Closed-form bounds for a 16-site piece of the square lattice in the Hubbard model

The sites, with one orbital each, lie on a square grid:

 1   2
 3   4   5   6   7
     8   9  10  11
        12  13  14
        15  16

The 22 nearest-neighbour bonds are 1–2, 3–4–5–6–7, 8–9–10–11, 12–13–14, 15–16, 1–3, 2–4, 4–8, 5–9, 6–10, 7–11, 9–12, 10–13, 11–14, 12–15 and 13–16. The Hamiltonian is H = −t Σ hᵢⱼ + U Σ nᵢ↑nᵢ↓, where hᵢⱼ = Σσ (c†ᵢσ cⱼσ + h.c.) hops along a bond. Here t = 1 and U = 3, so energies are in units of t.

We bracket E₀, the lowest energy of this finite lattice model with 16 electrons, from the bond graph and its spectrum. Working figures are rounded, while bounds come from interval arithmetic.

Bounds are rounded outwards (lower ones down, upper ones up), and working figures to the nearest. Gaps and percentages come from the printed bounds, and a percentage after “at least” is rounded down.

The graph is bipartite, with the nine sites 2, 3, 5, 7, 8, 10, 12, 14 and 16 on one sublattice and seven on the other, so by Lieb's theorem the ground state has spin 1. Its adjacency matrix A has two zero eigenvalues, and the others are ±x, where y = x² solves y⁷ − 22y⁶ + 173y⁵ − 611y⁴ + 987y³ − 656y² + 160y − 12 = 0. So x = 3.0700, 2.3507, 1.8732, 1.5424, 0.8729, 0.5103 and 0.3730. Dropping the repulsion gives E₀ ≥ −2Σx ≥ −21.185.

At half filling the repulsion equals 1.5Σ(nᵢ − 1)². Give each site all of its repulsion and half of each hop. Its d neighbours act as one orbital with hopping √d/2, so that star's lowest energy is 0.75 − √(0.5625 + d). With eight of degree 2, four of degree 3 and four of degree 4, E₀ ≥ −8×0.8508 − 4×1.1375 − 4×1.3861 = −16.9008.

Langer and Mattis's bound splits H − 12 by spin, into two copies of Tσ + 0.75Σsᵢ(nᵢσ − ½), where Tσ is one spin's hopping and sᵢ = 2nᵢ,−σ − 1 = ±1 is conserved. With s the diagonal matrix of those signs, each is at least −½tr√(A² + 0.5625 − 0.75(As + sA)). Changing sign on one sublattice reverses only the last term, so by concavity it can be dropped:
E₀ ≥ 12 − tr√(A² + 0.5625) ≈ 12 − 2(3.1603 + 2.4674 + 2.0178 + 1.7151 + 1.1508 + 0.9071 + 0.8376) − 2×0.75 = −14.0122, and the certified bound is E₀ ≥ −14.013.

Counting closed walks avoids the eigenvalues. From tr A² = 44, Jensen's inequality gives E₀ ≥ 12 − 16√(11/4 + 0.5625) ≥ −17.121. The graph has 22 bonds, 44 two-bond paths, 87 three-bond paths, 20 three-armed stars, seven 4-cycles, 32 tailed 4-cycles and six 6-cycles, so tr A⁴ = 2×22 + 4×44 + 8×7 = 276 and tr A⁶ = 2×22 + 12×44 + 6×87 + 12×20 + 48×7 + 12×32 + 12×6 = 2126. The Gauss rule with these moments of y = x² has nodes at the roots of 310y² − 2734y + 2171, 0.88235 and 7.93700, with weights 11.76416 and 4.23584. It can only overestimate √(y + 0.5625), whose fourth derivative is negative, so E₀ ≥ −14.490, which recovers 85% of the 3.108 that Jensen lost.

For upper bounds, let the two spins fill the negative levels of −A with opposite staggered potentials ±Δ. At Δ = 1, with ω = √(x² + Δ²), each eigenvalue ±x contributes −x²/ω to the hopping energy and Δ/ω to the total staggered moment.

x | eigenvalues | ω | x²/ω | Δ/ω
3.0700 | 2 | 3.229 | 2.919 | 0.310
2.3507 | 2 | 2.555 | 2.163 | 0.391
1.8732 | 2 | 2.123 | 1.653 | 0.471
1.5424 | 2 | 1.838 | 1.294 | 0.544
0.8729 | 2 | 1.327 | 0.574 | 0.754
0.5103 | 2 | 1.123 | 0.232 | 0.890
0.3730 | 2 | 1.067 | 0.130 | 0.937
0.0000 | 2 | 1.000 | 0.000 | 1.000

The hopping energy is −17.930, and the moment per site is m = 0.6621. Each site's double occupancy is (1 − mᵢ²)/4, and uneven moments only lower the total, so this spin-density wave's repulsion is at most 12(1 − m²) ≈ 6.739, and E₀ ≤ −11.191. A self-consistent unrestricted determinant reaches −11.239, with |n↑ − n↓| = 0.75 (2, 3), 0.72 (8), 0.71 (16), 0.70 (1, 14), 0.69 (7, 15), 0.65 (5), 0.64 (12), 0.62 (10), 0.61 (11), 0.59 (6), 0.57 (13), 0.54 (4) and 0.53 (9) on the sites in brackets.

A product of singlets puts the two-electron ground state on 1–3, 4–8, 6–10, 7–11, 9–12, 13–14 and 15–16 (1.5 − √6.25 = −1.0000 each), and leaves one electron on each of sites 2 and 5. The other 15 bonds average to zero, so E₀ ≤ −7.000.

With the unrestricted determinant, −14.013 ≤ E₀ ≤ −11.239, a gap of 25% of that state's binding energy from separate sites. A matrix-product state of bond dimension 200 reaches −12.265, so at least 36% of that gap is on the upper side. Redoing the closed-form constructions at other U gives:

U | E₀ ≥ | ≤ spin-density wave | ≤ product of singlets | gap to the best of these
0.5 | −19.554 | −19.225 | −12.358 | 1.7%
1 | −18.144 | −17.303 | −10.930 | 4.9%
2 | −15.837 | −13.836 | −8.652 | 14%
4 | −12.525 | −9.246 | −5.798 | 35%
8 | −8.595 | −5.225 | −3.304 | 64%
16 | −5.060 | −2.713 | −1.723 | 87%